A one-dimensional mixture of three Bose gases with contact repulsion

Spinless particles fill an infinite line, with ħ = 1, total density 1 and pair potentials λc δ(x − x′). We bound the ground-state energy per particle, E, at λ = 0.02, 0.1, 1 and 5.

Species | Density | Mass | c with A | c with B | c with C
A (boson) | 0.3 | 1 | 5 | 2 | 2
B (boson) | 0.1 | 1 | 2 | 6 | 1
C (boson) | 0.6 | 2 | 2 | 1 | 3

Bounds on E and e(γ) are rounded outwards (lower ones down, upper ones up). Gaps come from the printed numbers.

A Lieb–Liniger gas of density n, inverse mass μ and coupling g has the energy density μn³e(γ)/2, with γ = g/(μn). Here e rises from γ at weak coupling to π²/3, and is enclosed from its integral equation, at the unrounded γ. The lowest state of any symmetry is bosonic, so this is a lower bound for any set of species that share μ and g. Split H into such pieces, where the μ's of those that hold a species add to at most its 1/mass, and the g's of those that hold a pair to at most its λc. The pieces' energies add to a lower bound.

λ | Piece | n | μ | g | γ | e(γ) ≥ | Energy
0.02 | ABC | 1 | 0.19 | 0.02 | 0.105 | 0.091486 | 0.008691
0.02 | AB | 0.4 | 0.24 | 0.02 | 0.208 | 0.17077 | 0.001312
0.02 | AC | 0.9 | 0.18 | 0.02 | 0.123 | 0.10603 | 0.006957
0.02 | A | 0.3 | 0.39 | 0.04 | 0.342 | 0.26455 | 0.001393
0.02 | B | 0.1 | 0.57 | 0.08 | 1.40 | 0.82227 | 0.000234
0.02 | C | 0.6 | 0.13 | 0.02 | 0.256 | 0.20554 | 0.002886
So E ≥ 0.02147.
0.1 | ABC | 1 | 0.2 | 0.1 | 0.500 | 0.3659 | 0.03659
0.1 | AB | 0.4 | 0.25 | 0.1 | 1.00 | 0.6391 | 0.00511
0.1 | AC | 0.9 | 0.18 | 0.1 | 0.617 | 0.4358 | 0.02859
0.1 | A | 0.3 | 0.37 | 0.2 | 1.80 | 0.9793 | 0.00489
0.1 | B | 0.1 | 0.55 | 0.4 | 7.27 | 2.072 | 0.00057
0.1 | C | 0.6 | 0.12 | 0.1 | 1.39 | 0.8161 | 0.01058
So E ≥ 0.0863.
1 | ABC | 1 | 0.27 | 1 | 3.70 | 1.521 | 0.2053
1 | AB | 0.4 | 0.37 | 1 | 6.76 | 2.014 | 0.0238
1 | AC | 0.9 | 0.21 | 1 | 5.29 | 1.815 | 0.1389
1 | A | 0.3 | 0.15 | 2 | 44.4 | 3.013 | 0.0061
1 | B | 0.1 | 0.36 | 4 | 111 | 3.174 | 0.0006
1 | C | 0.6 | 0.02 | 1 | 83.3 | 3.137 | 0.0068
So E ≥ 0.381.
5 | ABC | 1 | 0.36 | 5 | 13.9 | 2.526 | 0.4547
5 | AB | 0.4 | 0.5 | 5 | 25.0 | 2.823 | 0.0452
5 | AC | 0.9 | 0.14 | 5 | 39.7 | 2.982 | 0.1522
5 | B | 0.1 | 0.14 | 20 | 1430 | 3.280 | 0.0002
So E ≥ 0.652. Unused coupling: AA 10, CC 5.

From above, a group of species shares one Lieb–Liniger wavefunction, with μ averaged over its particles and g over its pairs. Groups that overlap are independent, and add the mean field λc n n′ for each two of their species.

λ | Group | n | μ | g | γ | e(γ) ≤ | Energy
0.02 | A | 0.3 | 1 | 0.1 | 0.333 | 0.2589 | 0.003495
0.02 | B | 0.1 | 1 | 0.12 | 1.20 | 0.7334 | 0.000367
0.02 | C | 0.6 | 0.5 | 0.06 | 0.200 | 0.1647 | 0.008894
Mean field adds 0.009600, so E ≤ 0.02236.
0.1 | A | 0.3 | 1 | 0.5 | 1.67 | 0.9284 | 0.01253
0.1 | B | 0.1 | 1 | 0.6 | 6.00 | 1.919 | 0.00096
0.1 | C | 0.6 | 0.5 | 0.3 | 1.00 | 0.6393 | 0.03452
Mean field adds 0.04800, so E ≤ 0.0961.
1 | ABC | 1 | 0.7 | 2.55 | 3.64 | 1.508 | 0.5278
So E ≤ 0.528.
5 | ABC | 1 | 0.7 | 12.75 | 18.2 | 2.678 | 0.9373
So E ≤ 0.938.

Method | λ = 0.02 | λ = 0.1 | λ = 1 | λ = 5
E ≥, pieces of one species (0.03 s per λ) | 0.01275 | 0.0480 | 0.161 | 0.208
E ≥, pieces of up to two species (0.05 s) | 0.02139 | 0.0855 | 0.356 | 0.554
E ≥, pieces of up to three species (0.06 s) | 0.02147 | 0.0863 | 0.381 | 0.652
E ≤, all independent | 0.02236 | 0.0961 | 0.642 | 2.609
E ≤, one group | 0.02270 | 0.0979 | 0.528 | 0.938
E ≤, all apart | 0.03304 | 0.1369 | 0.630 | 0.967
E ≤, best grouping | 0.02236 | 0.0961 | 0.528 | 0.938
best gap/upper bound | 4.0% | 10% | 28% | 30%